Free energy of a sixteen-vertex model on the square lattice

Each edge of the infinite square lattice is empty (0) or carries a bond (1). A vertex has Boltzmann weight 1 with no bond or three bonds; 2 with one bond or four bonds; 3 with two bonds in line or two bonds at a right angle. Bound κ = lim Z^(1/N), where Z sums these weights on a rectangle of N vertices, with the outgoing edges free. The free energy per vertex is −kT ln κ.

Bounds are rounded outwards (lower ones down, upper ones up). Gaps and percentages come from the printed numbers.

Let λₙ and μₙ be the growth factors of Z per row on an open strip and on a cylinder, with rows of n vertices. Building Z column by column instead uses a matrix S that is symmetric, because the weights are mirror symmetric. Rayleigh's principle for S, with half of a strip as trial vector, gives κ^(n−m) ≥ λₙ/λₘ for even m < n, and tr Sⁿ gives κⁿ ≤ μₙ for even n (Calkin–Wilf).

Each growth factor is the top eigenvalue of a transfer matrix T, in which a row stands for the n edges that lead to the next. Rows equivalent under spatial symmetry form one class. Entry (i, j) sums the weights of all rows of class j that can follow one of class i.

With no vertices a row is one free edge, so λ₀ = 2.
Strip of 1, on 0, 1: T = [8 9; 9 7], so λ₁ = (15 + 5√13)/2 ≈ 16.514.
Strip of 2, on 00, 01, 11: T = [34 70 41; 35 68 32; 41 64 25] has the characteristic factor x³ − 127x² − 1317x + 3710, so λ₂ ≈ 136.45.
Cylinder of 2, joined both ways round, on 00, 01, 11: T = [18 34 23; 17 36 14; 23 28 15] has the characteristic factor x³ − 69x² − 41x + 3154, so μ₂ ≈ 68.931.
Strip of 3, on 000, 001, 010, 011, 101, 111: T = [144 298 133 322 153 186; 149 268 161 312 118 145; 133 322 107 244 186 147; 161 312 122 242 145 115; 153 236 186 290 91 113; 186 290 147 230 113 90] maps (31, 29, 29, 28, 27, 27) to (35132, 32897, 32387, 31373, 30609, 30360), so 32387/29 ≤ λ₃ ≤ 32897/29. Numerically, λ₃ ≈ 1127.4.
Cylinder of 3, on 000, 001, 011, 111: T = [76 213 237 90; 71 215 210 77; 79 210 199 55; 90 231 165 50] maps (18, 17, 16, 16) to (10221, 9525, 9056, 8987), so 9525/17 ≤ μ₃ ≤ 10221/18. Numerically, μ₃ ≈ 563.55.
Strip of 4, on 0000, 0001, 0010, 0011, 0101, 0110, 0111, 1001, 1011, 1111: T = [610 1262 1134 1370 1162 637 1456 653 1408 845; 631 1140 1266 1240 1152 728 1412 504 1094 659; 567 1266 1092 1248 1196 476 1136 704 1378 665; 685 1240 1248 1250 1100 581 1120 551 1074 520; 581 1152 1196 1100 1206 555 1098 543 1070 518; 637 1456 952 1162 1110 365 870 845 1330 530; 728 1412 1136 1120 1098 435 870 659 1038 415; 653 1008 1408 1102 1086 845 1318 389 850 514; 704 1094 1378 1074 1070 665 1038 425 834 405; 845 1318 1330 1040 1036 530 830 514 810 325] maps (40, 37, 37, 36, 34, 35, 34, 35, 33, 33) to (370883, 347047, 342861, 332158, 318886, 327458, 316867, 325122, 308997, 306655), so 332158/36 ≤ λ₄ ≤ 347047/37. Numerically, λ₄ ≈ 9315.6.
Cylinder of 4, on 0000, 0001, 0011, 0101, 0111, 1111: T = [322 1204 1356 550 1424 431; 301 1194 1220 578 1260 329; 339 1220 1200 542 1088 270; 275 1156 1084 610 1072 266; 356 1260 1088 536 966 205; 431 1316 1080 532 820 175] maps (25, 23, 22, 21, 21, 21) to (116079, 107334, 102835, 98219, 97663, 96870), so 96870/21 ≤ μ₄ ≤ 98219/21. Numerically, μ₄ ≈ 4661.2.

Each eigenvalue lies between a Rayleigh quotient and the largest ratio (Tv)ᵢ/vᵢ of a positive vector (Collatz–Wielandt), and what follows uses those enclosures unrounded, or the exact values. The table takes the best m, and gives the least gap so far in ln κ over the estimated entropy, Δ ≈ 1.30 per vertex.
n | m | κ ≥ | κ ≤ | gap/Δ | time
1 | 0 | 8.2569 | – | – | <0.01 s
2 | 0 | 8.2599 | 8.3025 | 0.40% | <0.01 s
3 | 2 | 8.2625 | – | 0.37% | <0.01 s
4 | 2 | 8.26254 | 8.26276 | 0.0020% | <0.01 s
5 | 4 | 8.26256 | – | 0.0019% | <0.01 s
6 | 4 | 8.2625610 | 8.2625626 | 1.5×10⁻⁵% | <0.01 s
7 | 6 | 8.2625610 | – | 1.5×10⁻⁵% | <0.01 s
8 | 6 | 8.262561099 | 8.262561112 | 1.2×10⁻⁷% | <0.01 s

Parity matters here: λ₂/λ₁ = 8.26290 exceeds κ and μ₃^(1/3) = 8.2600 is below κ. In ln κ, the row n = 4 lies 0.00020% of Δ below the best lower bound and 0.0019% above the best upper one, whereas the naive λ₄^(1/4) = 9.824 lies 13% above the upper.

Altogether 2.1117345998 ≤ ln κ ≤ 2.1117346015. Averaging each vertex weight independently, like Pauling, gives κ ≈ 4 × 33/16 = 8.2500, whose logarithm lies 0.12% of Δ below the lower bound.